Charge transfer with four strictly correlated electrons on 9 sites of a simple cubic lattice

A finite lattice model has four electrons, at most two per site. The sites are A (0,0,0), B (0,1,0), C (1,1,0), D (0,1,1), E (1,0,2), F (0,1,2), G (1,1,2), H (0,1,3), J (1,1,3). The Coulomb pair energy 60/r is rounded to w = 60, 42, 35, 30, 27, 24, 20, 19, 18 at squared distances r² = 1, 2, 3, 4, 5, 6, 9, 10, 11. A pair on one site has w = 90. For 0 ≤ x ≤ 0.7 the mean occupations are ρ = A x, B 0.3, C x, D 0.5, E 0.4, F 1.2 − x, G 0.7 − x, H 0.5, J 0.4. A plan is a mixture of configurations (lists of occupied sites) with these means, and V(x) is the least mean repulsion of any plan.

The pair energies are
   A  B  C  D  E  F  G  H  J
A 90 60 42 42 27 27 24 19 18
B    90 60 60 24 30 27 20 19
C       90 42 27 27 30 19 20
D          90 35 60 42 30 27
E             90 42 60 35 42
F                90 60 60 42
G                   90 42 60
H                      90 60
J                         90

Lower bounds. For a potential u on the sites, let c be the least of repulsion minus summed u over the 414 configurations. Averaging over a plan gives V(x) ≥ c + Σ u_i ρ_i(x), a line of slope u_A + u_C − u_F − u_G. Each u below is optimal at the stated x, and a configuration that attains c is in brackets.
1. At x = 0, u = (0, 7, 6, 62, 62, 114, 105, 58, 55) has c = 288 − 333 = −45 (AFFG) and Σuρ = 319.2 − 213x, so V ≥ 274.2 − 213x.
2. At x = 0.7, u = (22, 39, 23, 63, 16, 63, 28, 18, 0) has c = 194 − 126 = 68 (ACDH) and Σuρ = 153.8 − 46x, so V ≥ 221.8 − 46x.
3. Lines 1 and 2 cross at x ≈ 0.31, where u = (0, 9, 6, 58, 36, 88, 63, 41, 29) has c = 199 − 162 = 37 (ADGH) and Σuρ = 227.9 − 145x, so V ≥ 264.9 − 145x.
4. Lines 1 and 3 cross at x ≈ 0.14, where u = (0, 7, 6, 62, 39, 95, 78, 39, 32) has c = 255 − 235 = 20 (ADFG) and Σuρ = 249.6 − 167x, so V ≥ 269.6 − 167x.
5. Lines 2 and 3 cross at x ≈ 0.44, where u = (0, 9, 6, 42, 20, 64, 39, 17, 5) has c = 210 − 109 = 101 (ACFG) and Σuρ = 146.3 − 97x, so V ≥ 247.3 − 97x.
6. Lines 3 and 4 cross at x ≈ 0.21, where u = (0, 9, 6, 58, 37, 89, 65, 42, 30) has c = 199 − 165 = 34 (ADGH) and Σuρ = 231.8 − 148x, so V ≥ 265.8 − 148x.
7. Lines 3 and 5 cross at x ≈ 0.37, where u = (0, 9, 6, 42, 20, 72, 47, 25, 13) has c = 210 − 125 = 85 (ACFG) and Σuρ = 168.7 − 113x, so V ≥ 253.7 − 113x.
8. Lines 2 and 5 cross at x = 0.5, where u = (14, 33, 17, 56, 15, 63, 29, 18, 0) has c = 194 − 112 = 82 (ACFH) and Σuρ = 148.8 − 61x, so V ≥ 230.8 − 61x.
9. Lines 5 and 8 cross at x ≈ 0.46, where u = (8, 27, 11, 50, 15, 57, 29, 12, 0) has c = 176 − 76 = 100 (ACFJ) and Σuρ = 133.8 − 67x, so V ≥ 233.8 − 67x.

Upper bounds. At both ends, and wherever the highest line changes, a plan attains it:
x = 0: 0.3 DFGH + 0.2 BFGH + 0.2 EFFJ + 0.1 BEFG + 0.1 DEFJ + 0.1 DFGJ costs 0.3·294 + 0.2·239 + 0.2·300 + 0.1·243 + 0.1·248 + 0.1·291 = 274.2.
Lines 1 and 4, x = 4.6/46 = 0.1: 0.4 DEFJ + 0.3 BFGH + 0.1 AFGH + 0.1 CFFG + 0.1 DFGH costs 0.4·248 + 0.3·239 + 0.1·232 + 0.1·294 + 0.1·294 = 252.9.
Lines 4 and 6, x = 3.8/19 = 0.2: 0.3 BFGH + 0.3 DEFJ + 0.2 ADGH + 0.1 CEFF + 0.1 CFFJ costs 0.3·239 + 0.3·248 + 0.2·199 + 0.1·255 + 0.1·248 = 236.2.
Lines 6 and 3, x = 0.9/3 = 0.3: 0.3 ADGH + 0.2 CFFJ + 0.1 BEFF + 0.1 BEFH + 0.1 BEFJ + 0.1 CDGH + 0.1 DEFJ costs 0.3·199 + 0.2·248 + 0.1·258 + 0.1·211 + 0.1·199 + 0.1·205 + 0.1·248 = 221.4.
Lines 3 and 7, x = 11.2/32 = 0.35: 0.35 ADGH + 0.15 BEFH + 0.15 BEFJ + 0.15 CDFJ + 0.1 CEFF + 0.1 CFFJ costs 0.35·199 + 0.15·211 + 0.15·199 + 0.15·218 + 0.1·255 + 0.1·248 = 214.15.
Lines 7 and 5, x = 6.4/16 = 0.4: 0.3 ADGH + 0.2 BEFH + 0.2 CDFJ + 0.1 ACFJ + 0.1 BEFJ + 0.1 CEFF costs 0.3·199 + 0.2·211 + 0.2·218 + 0.1·176 + 0.1·199 + 0.1·255 = 208.5.
Lines 5 and 9, x = 13.5/30 = 0.45: 0.25 ADGH + 0.25 BEFH + 0.2 ACFJ + 0.15 CDFJ + 0.1 CDEF + 0.05 BEFJ costs 0.25·199 + 0.25·211 + 0.2·176 + 0.15·218 + 0.1·233 + 0.05·199 = 203.65.
Lines 9 and 8, x = 3/6 = 0.5: 0.3 ACFJ + 0.2 ADGH + 0.2 BEFH + 0.1 BDEH + 0.1 CDEF + 0.1 CDFJ costs 0.3·176 + 0.2·199 + 0.2·211 + 0.1·204 + 0.1·233 + 0.1·218 = 200.3.
Lines 8 and 2, x = 9/15 = 0.6: 0.4 ACFJ + 0.3 BDEH + 0.1 ACFH + 0.1 ADGH + 0.1 CDEF costs 0.4·176 + 0.3·204 + 0.1·194 + 0.1·199 + 0.1·233 = 194.2.
x = 0.7: 0.4 ACFJ + 0.3 BDEH + 0.2 ACDH + 0.1 ACEF costs 0.4·176 + 0.3·204 + 0.2·194 + 0.1·192 = 189.6.
Mixing neighbouring plans attains it in between, so V is exact throughout. Its greatest sag below its end-to-end chord is 17.75, and relative to that the largest gap was 68% with 2 lines, 19% with 3 or 4, 8.5% with 5 to 7 and 1.4% with 8.

At a kink two potentials are optimal, so their difference stops a combination of counts n from fluctuating:
x | slope | in every optimal plan
0.1 | −213 → −167 | 27n(G) + 23n(EJ) + 19n(FH) = 65, and also n(EG) = 1
0.2 | −167 → −148 | 5n(H) + 4n(B) + 2n(AC) − 2n(D) − 4n(F) − 11n(G) = −6, and also n(DFG) = 2
0.3 | −148 → −145 | n(ABCD) − n(G) = 1
0.35 | −145 → −113 | n(ABC) = 1
0.4 | −113 → −97 | n(FGHJ) = 2
0.45 | −97 → −67 | 23n(B) + 13n(AD) + 10n(C) − 2n(F) − 5n(G) = 21, and also n(FG) = 1
0.5 | −67 → −61 | n(EGJ) = 1
0.6 | −61 → −46 | 8n(A) + 7n(D) + 6n(BC) + n(E) − n(G) = 14, and also n(AE) = 1
For any bias b between −213 and −167, V(x) − bx is least at x = 0.1.